Rydberg blockade on a king's graph with vacancies (19 atoms), at detuning Δ = 3

19 atoms sit on a square grid of spacing 1 (dots are empty):
  1  2  3  .  .  4
  5  6  7  8  9 10
  . 11  . 12  . 13
 14 15 16 17 18 19
A radius of 1.6 blockades 38 pairs. No such pair may be doubly excited. In units of half the Rabi frequency, H = −Σ σˣᵢ − Δk on the allowed configurations, where k counts excited atoms and Δ = 3. Bound the lowest energy E₀.

Bounds, including those on Hψ/ψ, ⟨k⟩ and the cliques' levels, are rounded outwards (lower ones down, upper ones up). Widths come from the printed bounds.

Keeping the blockade only inside the cliques {1,2,5,6}, {3,7,8}, {4,9,10}, {11,14,15}, {12,16,17}, {13,18,19} enlarges the space, which can only lower the energy. Each clique is then a superatom whose drive grows as √size, with lowest level −(3 + √(9 + 4×4))/2 = −4 and −(3 + √(9 + 4×3))/2 > −3.792, so E₀ ≥ −4 − 5×3.792 = −22.96.

Off-diagonal elements are ≤ 0, so E₀ ≥ min Hψ/ψ for any ψ > 0 (Barta). The N(k) configurations with k excitations leave at most F(k) atoms free to be excited. Take ψ = 1.1ᵏ. Then Hψ/ψ (last column) is lowest for an excited set that leaves the most free:
k | N | such a set | its free atoms | F | −k/1.1 − 3k − 1.1F ≥
0 | 1 | {} | {1…19} | 19 | −20.9
1 | 19 | {4} | {1,2,3,5,6,7,8,11…19} | 16 | −21.51
2 | 133 | {4,13} | {1,2,3,5,6,7,8,11,12,14,15,16,17} | 13 | −22.12
3 | 434 | {4,13,14} | {1,2,3,5,6,7,8,12,16,17} | 10 | −22.73
4 | 689 | {4,8,13,17} | {1,2,5,6,11,14,15} | 7 | −23.34
5 | 499 | {4,8,13,14,16} | {1,2,5,6} | 4 | −23.95
6 | 129 | {1,3,4,11,12,13} | {} | 0 | −23.46
So this ψ gives E₀ ≥ −23.95. From above, ψ = 1.8ᵏ weights the rows by N×3.24ᵏ ≈ 1, 61.6, 1396, 14,761, 75,928, 178,166, 149,231. The unrounded weights give ⟨k⟩ ≥ 5.0937, so E₀ ≤ −(3 + 2/1.8)⟨k⟩ ≤ −20.94.

Now let ψ be any function of k. Barta gives E₀ ≥ −23.56 if every ratio r(k) = ψ(k+1)/ψ(k) has F(k)r(k) ≤ 23.56 − 3k − k/r(k−1). Rounding each down:
  r(0) = 23.56/19 → 1.24
  r(1) = (23.56 − 3 − 1/1.24)/16 → 1.2345
  r(2) = (23.56 − 6 − 2/1.2345)/13 → 1.2261
  r(3) = (23.56 − 9 − 3/1.2261)/10 → 1.2113
  r(4) = (23.56 − 12 − 4/1.2113)/7 → 1.1796
  r(5) = (23.56 − 15 − 5/1.1796)/4 → 1.0803
and finally 23.56 − 18 − 6/1.0803 ≈ 0.0060 ≥ 0. This is a tridiagonal eigenproblem with squared off-diagonals (k+1)F(k) = 19, 32, 39, 40, 35, 24. Rayleigh's upper bound replaces F(k) by its mean (k+1)N(k+1)/N(k), giving 19, 2²×133/19 ≈ 28.0, 3²×434/133 ≈ 29.4, 4²×689/434 ≈ 25.4, 5²×499/689 ≈ 18.1, 6²×129/499 ≈ 9.31.

Barta's and Rayleigh's bounds, each optimized separately, with parameters counted after symmetry and widths relative to the 3.6707 that driving provably gains below −18:
  ψ(k), from the two tridiagonal eigenvalues (6 parameters): [−23.5580, −20.9723], 70%
  a factor per excited atom (19 parameters, 0.2 s): [−22.9410, −21.5325], 38%
  × a function of k (24 parameters, 0.3 s): [−22.8515, −21.5353], 36%
  × a factor per free atom (39 parameters, 2 s): [−21.9662, −21.6568], 8.4%
  × pair factors at distance 2 in the blockade graph (80 parameters, 5 s): [−21.9089, −21.6590], 6.8%
  eigenvector (all 1904 configurations): [−21.6708, −21.6707]

Eigenvectors also give E₀ ≥ −20.4072 at Δ = 2.75 and −22.9585 at 3.25. By concavity in Δ, the ground state's ⟨k⟩ lies between 4(21.6707 − 20.4072) = 5.054 and 4(22.9585 − 21.6707) = 5.1512. So a measurement finds one of the 129 maximum independent sets with probability ≥ ⟨k⟩ − 5 ≥ 0.054 (numerically 0.38).